The Hartree–Fock weight in triplet SiC, from energy moments

SiC has a bond of 1.71 Å, with z pointing from Si to C. Ĥ is the Coulomb Hamiltonian of 8 electrons (12 more are frozen) in 8 orbitals: 5σ² 6σ² 2π³ 7σ¹ of Hartree–Fock (ROHF) in cc-pVTZ, and the 3 virtual combinations closest to the STO-3G space. Its rounded integrals define a finite-basis problem, not the continuum one. Energies are in mEh, with totals counted from E(ROHF) = −326.623 Eh. The spin-averaged Fock levels are 5σ −831 (64% on C), 6σ −461 (87% on Si), 2π −332/−171, 7σ −199 (88% on C), 3π 202/204 and 8σ 580 (65% on Si). Percentages are uncertified weights of orbitals on atoms and, below, of vectors in excitations i → a of the ROHF determinant (only the largest are listed).

ψ is the lowest of 592 ³B₂ states (in C₂v), with energy E₀. Bound w = |⟨Φ|ψ⟩|², for the ROHF determinant Φ, from its Lanczos coefficients a_k (diagonal) and b_k, which encode its energy moments, and a sharp floor under the second level. Bounds are rounded outwards. Widths are taken from the printed bounds; other table entries, intermediate steps and diagnostics use unrounded values.

As exceptions, (V/D)², the share of the variance and the share of the slack come from the printed numbers.

The second ³B₂ level (58% 6σ → 7σ), rounded down, is β = 69. A verified Cholesky factorization of Ĥ − β plus a rank-one term proves that only ψ lies below it (this step needs the whole matrix, and is not timed below). So w is Φ's whole weight below 69. These are the heaviest excitations in ψ, each with the norm V and mean energy D of its part of ĤΦ, and the first-order weight (V/D)² (all uncertified):
excitation | coupling V | energy D | (V/D)² | weight in ψ
2π² → 3π² | 143 | 721 | 0.039 | 0.029
6σ 2π → 7σ 3π | 65 | 622 | 0.011 | 0.015
2π → 3π | 24 | 193 | 0.015 | 0.015
6σ → 7σ | 0 | – | 0 | 0.0098
6σ² → 3π² | 88 | 837 | 0.011 | 0.0093

Their V² make up 41% of the variance, b₁² = 283.70². With a₁ = 0, Cantelli's inequality gives w ≥ 69²/(69² + 283.70²) ≈ 0.055. Next, a₂ = 1271.47, so the Ritz values are 635.735 ∓ √(635.735² + 283.70²) = −60.43 and 1331.90. As E₀ is below the first, averaging (Ĥ − 1331.90)² in Φ gives w ≤ (283.70² + 1331.90²)/1392.33² ≈ 0.957 (Gauss). For the other side, the pivots of the Lanczos matrix minus β start from d₁ = −69, with d₂ = 1271.47 − 69 + 283.70²/69 = 2368.9. Closing the chain with a* = β + b₂²/d₂ = 69 + 649.68²/2368.9 = 247.2 makes β an eigenvalue, with the levels −177.2, 69 and 1626.9 (Gauss–Radau) and the lowest eigenvector (1, −0.6247, 0.9563). No spectrum with these moments has less weight below β (Chebyshev–Markov–Stieltjes), so w ≥ 1/(1 + 0.6247² + 0.9563²) ≈ 0.433.

Repeating this for 10 steps (3 ms to find a_k and b_k), the lowest levels also enclose E₀ (Lehmann, Ritz). The last column uses the uncertified w = 0.8941:
k | a_k | b_k | d_k | a* | E₀ ≥ | E₀ ≤ | w ≥ | w ≤ | width/(1 − w)
1 | 0 | 284 | −69 | −1097 | −1166.5 | 0 | 0.055 | 1 | 8.9
2 | 1271 | 650 | 2369 | 247 | −177.3 | −60.4 | 0.433 | 0.957 | 4.9
3 | 1958 | 979 | 1711 | 629 | −100.1 | −70.9 | 0.719 | 0.936 | 2.0
4 | 2137 | 1045 | 1508 | 794 | −84.1 | −74.3 | 0.832 | 0.924 | 0.87
5 | 1910 | 975 | 1116 | 921 | −80.2 | −76.0 | 0.869 | 0.916 | 0.44
6 | 1796 | 958 | 874 | 1119 | −79.1 | −77.0 | 0.881 | 0.908 | 0.25
7 | 2118 | 1080 | 999 | 1237 | −78.64 | −77.66 | 0.886 | 0.902 | 0.15
8 | 2424 | 1030 | 1187 | 963 | −78.39 | −77.95 | 0.8902 | 0.8982 | 0.076
9 | 2074 | 969 | 1112 | 914 | −78.27 | −78.06 | 0.8924 | 0.8964 | 0.038
10 | 2208 | 1336 | 1294 | 1448 | −78.22 | −78.11 | 0.8933 | 0.8957 | 0.023

At k = 3, 81% of the slack is in the lower bound, whose spectrum puts 0.24 at 69. The true second level has 0.015, and the heaviest excited levels have 0.015 at 69 (58% 6σ → 7σ), 0.015 at 159 (84% 2π → 3π) and 0.0049 at 675 (19% 6σ² → 3π²), uncertified. Lowering β to −5 or −49 would leave w ≥ 0.406 or 0.058. Knowing E₀ = −78.18 would give Eckart's w ≥ 69/147.18 ≈ 0.468, and Gordon's w ≤ 1/(1 + (78.18/283.70)²) ≈ 0.930, and then [0.820, 0.914] at k = 2, [0.872, 0.906] at k = 3 and [0.885, 0.900] at k = 4.

Varying Si–C, with new orbitals each time:
Si–C | b₁ | a₂ | b₂ | β | w ≥ (Cantelli) | w at k = 2 | w later | heaviest excitation
1.50 Å | 273 | 1431 | 697 | 87 | 0.092 | [0.508, 0.968] | [0.9181, 0.9218] at k = 9 | 2.0% 2π² → 3π²
1.71 Å | 284 | 1271 | 650 | 69 | 0.055 | [0.433, 0.957] | [0.8924, 0.8964] at k = 9 | 2.9% 2π² → 3π²
2.00 Å | 282 | 1050 | 578 | 37 | 0.016 | [0.314, 0.941] | [0.8442, 0.8477] at k = 10 | 4.7% 2π² → 3π²
2.30 Å | 244 | 866 | 478 | 11 | 0.002 | [0.222, 0.936] | [0.7443, 0.7494] at k = 11 | 9.6% 2π → 3π
2.70 Å | 194 | 789 | 309 | 0 | none | [0.245, 0.949] | [0.6559, 0.6600] at k = 13 | 11% 2π → 3π

So w falls at each step from 1.50 Å to 2.70 Å.